Certifying the spin gap of a C₁₀H₁₀ dication with one pentagon in the Pariser–Parr–Pople model

The neutral parent is C₁₀H₁₀, with the SMILES C=CC=CC1=CC=CC1=C. Its 10 carbons, numbered in that order, have one π orbital each, and the 10 bonds are 1–2–…–10 and 5–9. The Hamiltonian is H = −Σ tᵢⱼhᵢⱼ + U Σ nᵢ↑nᵢ↓ + Σ Vᵢⱼ(nᵢ − 1)(nⱼ − 1), where hᵢⱼ = Σσ (c†ᵢσ cⱼσ + h.c.) hops along a bond. The hopping tᵢⱼ is 2.2 eV on 2–3, 4–5, 5–9, 6–7 and 8–9, and 2.6 eV on the other bonds, with U = 11.13 eV. The geometry is idealized as flat, with bonds of 1.4 Å, regular rings, radial bonds from the rings and 120° angles in the chains; 1–2–3–4, 2–3–4–5 and 3–4–5–9 are trans. The last sum has each pair of atoms once. At r Å apart, Vᵢⱼ is the Mataga–Nishimoto form U/(1 + Ur/14.4) rounded to 0.01 eV, which at the shortest distances gives 5.35 eV at 1.40 Å, 4.05 eV at 2.265 Å and 3.87 eV at 2.425 Å.

For eight π electrons in this finite lattice model, E(S) is the lowest energy with total spin S. Which spin lies lowest, and by how much?

Bounds are rounded outwards (lower ones down, upper ones up). Gaps and ratios come from the rounded numbers.

The Hückel levels are −5.323, −3.965, −2.516, −2.414, −1.089, 0.719, 1.900, 3.655, 4.126 and 4.908 eV, so eight free electrons close a shell below a gap of 1.325 eV. Atom by atom, the frontier orbitals are (0.15, 0.14, −0.03, −0.14, −0.13, 0.37, 0.56, 0.21, −0.44, −0.47) at −2.414 eV and (0.43, 0.18, −0.42, −0.33, 0.34, 0.39, −0.20, −0.42, 0.03, 0.08) at −1.089 eV. The table has the first four of the five possible spins.

S | multiplets | free electrons | E(S) ≤ (Lanczos vector)
0 | 13,860 | −28.44 | −18.642
1 | 20,790 | −27.11 | −17.928
2 | 8,250 | −23.88 | −15.951
3 | 1,155 | −18.01 | −12.251

The trial states suggest Δ = E(1) − E(0) ≈ 0.714 eV, but a positive lower bound on Δ needs a lower bound on E(1) above −18.642 eV. We minimize ⟨H⟩ over moments for which ⟨A†B⟩ is a positive semidefinite matrix, and verify the dual solution in interval arithmetic. The sector enters as ⟨A†Z⟩ = 0 for Z = Σnᵢ − 8 and the total Sᶻ − S and S⁺, which annihilate a multiplet's top state. Rung 0 draws A and B from 1, cᵢσ, nᵢ, nᵢ↑nᵢ↓, cᵢ↑cᵢ↓ and the spins Sᵢ, and each later rung adds a family, all together with adjoints, spin-rotated images and i ↔ j.

rung | added | moments | seconds | E(0) ≥ | E(1) ≥ | Δ ≥ | Δ ≤
0 | – | 335 and 615 | 0.6 | −26.965 | −25.802 | −7.160 | 9.037
1 | nᵢ↓cᵢ↑ on the 10 atoms | 470 and 885 | 0.9 | −22.202 | −21.422 | −2.780 | 4.274
2 | c†ᵢσ cⱼσ′ and cᵢσ cⱼσ′ on the 10 bonds | 1024 and 2375 | 11 | −20.506 | −19.637 | −0.995 | 2.578
3 | Sᶻᵢcⱼ↑ + S⁻ᵢcⱼ↓ on the 10 bonds | 1476 and 3279 | 19 | −19.890 | −19.110 | −0.468 | 1.962

No rung proves Δ > 0: the last leaves 1.182 eV between the bounds on E(1), which is 1.7 times the expected gap. The differences of each rung's two lower bounds, 0.780, 0.869 and 0.780 eV from rung 1 on, are only estimates. At rung 1, a rotation-invariant mixture with only ⟨S²⟩ ≥ 2 has 470 moments and gives E(1) ≥ −22.202 eV, a loss of 0.780 eV. Keeping Sᶻ = 1 but dropping the condition on S⁺ gives −21.422 eV, with no loss at these digits.

Some uncertified moments at rung 3, beside the trial states', are:

moment | S = 0, optimum | S = 0, trial | S = 1, optimum | S = 1, trial
⟨Sᶻ₁⟩ | 0.000 | 0.000 | 0.176 | 0.218
⟨Sᶻ₂⟩ | 0.000 | 0.000 | 0.078 | 0.099
⟨Sᶻ₃⟩ | 0.000 | 0.000 | 0.057 | 0.036
⟨Sᶻ₄⟩ | 0.000 | 0.000 | 0.109 | 0.137
⟨Sᶻ₅⟩ | 0.000 | 0.000 | 0.085 | 0.131
⟨Sᶻ₆⟩ | 0.000 | 0.000 | 0.110 | 0.022
⟨Sᶻ₇⟩ | 0.000 | 0.000 | 0.123 | 0.173
⟨Sᶻ₈⟩ | 0.000 | 0.000 | 0.133 | 0.195
⟨h₁₂⟩ | 1.279 | 1.297 | 1.191 | 1.172
⟨h₂₃⟩ | 1.089 | 1.148 | 1.027 | 1.003
⟨h₃₄⟩ | 1.150 | 1.071 | 1.238 | 1.331
⟨h₄₅⟩ | 1.079 | 1.147 | 0.873 | 0.664
⟨h₅₆⟩ | 1.029 | 0.953 | 1.125 | 1.283
⟨h₅₉⟩ | 0.716 | 0.594 | 0.732 | 0.589
⟨h₆₇⟩ | 1.080 | 1.221 | 0.905 | 0.986
⟨h₇₈⟩ | 1.132 | 1.101 | 1.086 | 0.943
electrons per orbital at −3.965 | 1.903 | 1.913 | 1.893 | 1.897
electrons per orbital at −2.516 | 1.760 | 1.772 | 1.471 | 1.407
electrons per orbital at −2.414 | 1.706 | 1.825 | 1.411 | 1.461
electrons per orbital at −1.089 | 0.393 | 0.258 | 0.902 | 0.999